Casimir bounds for a Heisenberg magnet in a field on an infinite decorated chain of three sites per cell

Site i has spin sᵢ and spin vector Sᵢ (ħ = 1). H is the sum of h over all shifts of the site numbers by multiples of 3. Enclose the ground-state energy per cell, e₀, for
  h = S₁·S₃ + S₁·S₄ + S₂·S₃ + S₂·S₅ + S₂·S₆ + S₃·S₆ − 12(S₁ᶻ + S₂ᶻ + S₃ᶻ), with spin 1/2 on site 1; 5/2 on sites 2 and 3

Bounds are rounded outwards (lower ones down, upper ones up). Percentages come from the rounded numbers as printed.

Giving each term its own lowest eigenvalue, e₀ ≥ −207/2. Larger blocks can do better, and the addition of angular momenta solves some of them. Translates of a term count as the same term.

If the spins of two groups of sites add up to p ≥ q, the scalar product of their spin vectors is at least −q(p + 1). Two groups of sites whose spins add up to p and q have, at total spin S, a scalar product of at least [S(S+1) − p(p+1) − q(q+1)]/2. When a block's field μ equals one of its allowed values of S, S(S+1)/2 − μS is least there. Allowing single bonds to take shares of the field, write h as the sum of the left sides in
  10(−S₁ᶻ) ≥ −5
  S₄·S₁ − (S₁ + S₄)ᶻ ≥ (2 − 2·(3/4))/2 − 1 = −3/4
  S₁·S₃ ≥ −(1/2)·(7/2) = −7/4
  S₅·S₂ − 3(S₂ + S₅)ᶻ ≥ (12 − 2·(35/4))/2 − 9 = −47/4
  S₂·S₃ − 3(S₂ + S₃)ᶻ ≥ −47/4
  S₂·S₆ − 3(S₂ + S₆)ᶻ ≥ −47/4
  S₆·S₃ − 3(S₃ + S₆)ᶻ ≥ −47/4
The shared terms add up: −10 − 1·2 = −12 for S₁ᶻ; −1·6 − 1·3 − 1·3 = −12 for S₂ᶻ; −1·3 − 1·3 − 1·6 = −12 for S₃ᶻ. So e₀ ≥ −109/2 = −54.5.

Allowing stars (a site with some of its neighbours), write h as the sum of the left sides in
  (25/4)(−S₁ᶻ) ≥ −25/8
  S₅·S₂ − 3(S₂ + S₅)ᶻ ≥ −47/4
  (1/6)[S₂·S₃ − 2(S₂ + S₃)ᶻ] ≥ (1/6)[(6 − 2·(35/4))/2 − 4] = −13/8
  (5/6)[S₂·S₃ − 3(S₂ + S₃)ᶻ] ≥ (5/6)[(12 − 2·(35/4))/2 − 9] = −235/24
  (2/3)[S₂·S₆ − 3(S₂ + S₆)ᶻ] ≥ (2/3)[(12 − 2·(35/4))/2 − 9] = −47/6
  (1/3)[S₆·S₃ − 2(S₃ + S₆)ᶻ] ≥ (1/3)[(6 − 2·(35/4))/2 − 4] = −13/4
  (1/2)[S₄·(S₁ + S₇) − (3/2)(S₁ + S₄ + S₇)ᶻ] ≥ (1/2)[(15/4 − 3/4 − 2)/2 − 9/4] = −7/8
  (1/3)[S₆·(S₂ + S₄) − (7/2)(S₂ + S₄ + S₆)ᶻ] ≥ (1/3)[(63/4 − 35/4 − 12)/2 − 49/4] = −59/12
  (2/3)[S₆·(S₃ + S₄) − (7/2)(S₃ + S₄ + S₆)ᶻ] ≥ (2/3)[(63/4 − 35/4 − 12)/2 − 49/4] = −59/6
Here −25/4 − (1/2)·(9/2) − (1/3)·(7/2) − (2/3)·(7/2) = −12 for S₁ᶻ; −1·6 − (1/6)·2 − (5/6)·3 − (2/3)·3 − (1/3)·(7/2) = −12 for S₂ᶻ; 1/6 + 5/6 = 1 for S₂·S₃; −(1/6)·2 − (5/6)·3 − (2/3)·3 − (1/3)·4 − (1/3)·(7/2) − (2/3)·7 = −12 for S₃ᶻ; 2/3 + 1/3 = 1 for S₂·S₆; 1/3 + 2/3 = 1 for S₃·S₆, S₁·S₃; (1/2)·2 = 1 for S₁·S₄. So e₀ ≥ −53.

Over all pairs of a group with total spin S, Σ Sᵢ·Sⱼ = [S(S+1) − Σ sᵢ(sᵢ+1)]/2. Allowing fully connected groups, write h as the sum of the left sides in
  (85/12)(−S₁ᶻ) ≥ −85/24
  (5/21)S₁·S₃ ≥ −(5/21)·(1/2)·(7/2) = −5/12
  (5/21)[S₅·S₂ − 5(S₂ + S₅)ᶻ] ≥ (5/21)[(30 − 2·(35/4))/2 − 25] = −125/28
  (1/2)[S₄·(S₁ + S₇) − (3/2)(S₁ + S₄ + S₇)ᶻ] ≥ −7/8
  (16/21)[S₆·(S₃ + S₄) − (7/2)(S₃ + S₄ + S₆)ᶻ] ≥ (16/21)[(63/4 − 35/4 − 12)/2 − 49/4] = −236/21
  (1/14)[S₂·S₃ + S₂·S₆ + S₃·S₆ − (9/2)(S₂ + S₃ + S₆)ᶻ] ≥ (1/14)[(99/4 − 3·(35/4))/2 − 81/4] = −3/2
  (1/6)[S₂·S₃ + S₂·S₆ + S₃·S₆ − (11/2)(S₂ + S₃ + S₆)ᶻ] ≥ (1/6)[(143/4 − 3·(35/4))/2 − 121/4] = −17/4
  (16/21)[S₂·S₅ + S₂·S₆ + S₅·S₆ − (11/2)(S₂ + S₅ + S₆)ᶻ] ≥ (16/21)[(143/4 − 3·(35/4))/2 − 121/4] = −136/7
Here −85/12 − (1/2)·(9/2) − (16/21)·(7/2) = −12 for S₁ᶻ; 5/21 + 16/21 = 1 for S₁·S₃, S₂·S₅; −(5/21)·10 − (1/14)·(9/2) − (1/6)·(11/2) − (16/21)·11 = −12 for S₂ᶻ; (1/2)·2 = 1 for S₁·S₄; 16/21 + 1/14 + 1/6 = 1 for S₃·S₆; −(16/21)·7 − (1/14)·9 − (1/6)·11 − (16/21)·(11/2) = −12 for S₃ᶻ; 1/14 + 1/6 + 16/21 = 1 for S₂·S₃, S₂·S₆. So e₀ ≥ −320/7 ≥ −45.7143.

Allowing bipartite blocks (two groups with every bond between them), write h as the sum of the left sides in
  (53/8)(−S₁ᶻ) ≥ −53/16
  (1/2)[S₅·S₂ − 4(S₂ + S₅)ᶻ] ≥ (1/2)[(20 − 2·(35/4))/2 − 16] = −59/8
  (1/4)[S₄·(S₁ + S₇) − (3/2)(S₁ + S₄ + S₇)ᶻ] ≥ (1/4)[(15/4 − 3/4 − 2)/2 − 9/4] = −7/16
  (1/4)[S₂·S₃ + S₂·S₆ + S₃·S₆ − (9/2)(S₂ + S₃ + S₆)ᶻ] ≥ (1/4)[(99/4 − 3·(35/4))/2 − 81/4] = −21/4
  (1/4)[S₂·S₃ + S₂·S₆ + S₃·S₆ − (11/2)(S₂ + S₃ + S₆)ᶻ] ≥ (1/4)[(143/4 − 3·(35/4))/2 − 121/4] = −51/8
  (1/2)[S₂·S₅ + S₂·S₆ + S₅·S₆ − (11/2)(S₂ + S₅ + S₆)ᶻ] ≥ (1/2)[(143/4 − 3·(35/4))/2 − 121/4] = −51/4
  (3/8)[(S₁ + S₆)·(S₃ + S₄) − 4(S₁ + S₃ + S₄ + S₆)ᶻ] ≥ (3/8)[(20 − 2·12)/2 − 16] = −27/4
  (1/8)[(S₁ + S₆)·(S₃ + S₄) − 5(S₁ + S₃ + S₄ + S₆)ᶻ] ≥ (1/8)[(30 − 2·12)/2 − 25] = −11/4
Here −53/8 − (1/4)·(9/2) − (3/8)·8 − (1/8)·10 = −12 for S₁ᶻ; 1/2 + 1/2 = 1 for S₂·S₅; −(1/2)·8 − (1/4)·(9/2) − (1/4)·(11/2) − (1/2)·11 = −12 for S₂ᶻ; (1/4)·2 + 3/8 + 1/8 = 1 for S₁·S₄; 1/4 + 1/4 + 1/2 = 1 for S₂·S₃, S₂·S₆; 1/4 + 1/4 + 3/8 + 1/8 = 1 for S₃·S₆; −(1/4)·9 − (1/4)·11 − (1/2)·(11/2) − (3/8)·8 − (1/8)·10 = −12 for S₃ᶻ; (3/8)·2 + (1/8)·2 = 1 for S₁·S₃. So e₀ ≥ −45.

For an upper bound, take the state, repeated every six sites, with
  S₉ and S₅ + S₈ + S₁₂ (spin 15/2) coupled to spin 8 up, with scalar product −1/4 and ⟨S₅ᶻ⟩ = ⟨S₈ᶻ⟩ = ⟨S₁₂ᶻ⟩ = 127/54, ⟨S₉ᶻ⟩ = 17/18
  S₁ᶻ = S₄ᶻ = 1/2
In a group of sites at its largest spin p, Sᵢ acts as sᵢ/p times the group's spin, and an inner bond gives sᵢsⱼ. The moments follow from a rule: if spins p and q are coupled to total spin S with Sᶻ = S, the first has the mean z component [S(S+1) + p(p+1) − q(q+1)]/(2S + 2). A bond between separate factors of the state gives ⟨Sᵢᶻ⟩⟨Sⱼᶻ⟩. Two cells give e₀ ≤ [(1/2)·(17/18) + (1/2)·(1/2) − 1/12 + (127/54)·(127/54) + 25/4 − 1/12 + (1/2)·(127/54) + (1/2)·(1/2) + (127/54)·(127/54) + 25/4 − 1/12 + (127/54)·(17/18) − 12·9]/2 ≤ −40.1591.

Hence −45 ≤ e₀ ≤ −40.1591, a gap of 12% of the trial energy's depth below the spectrum's mean (at 0).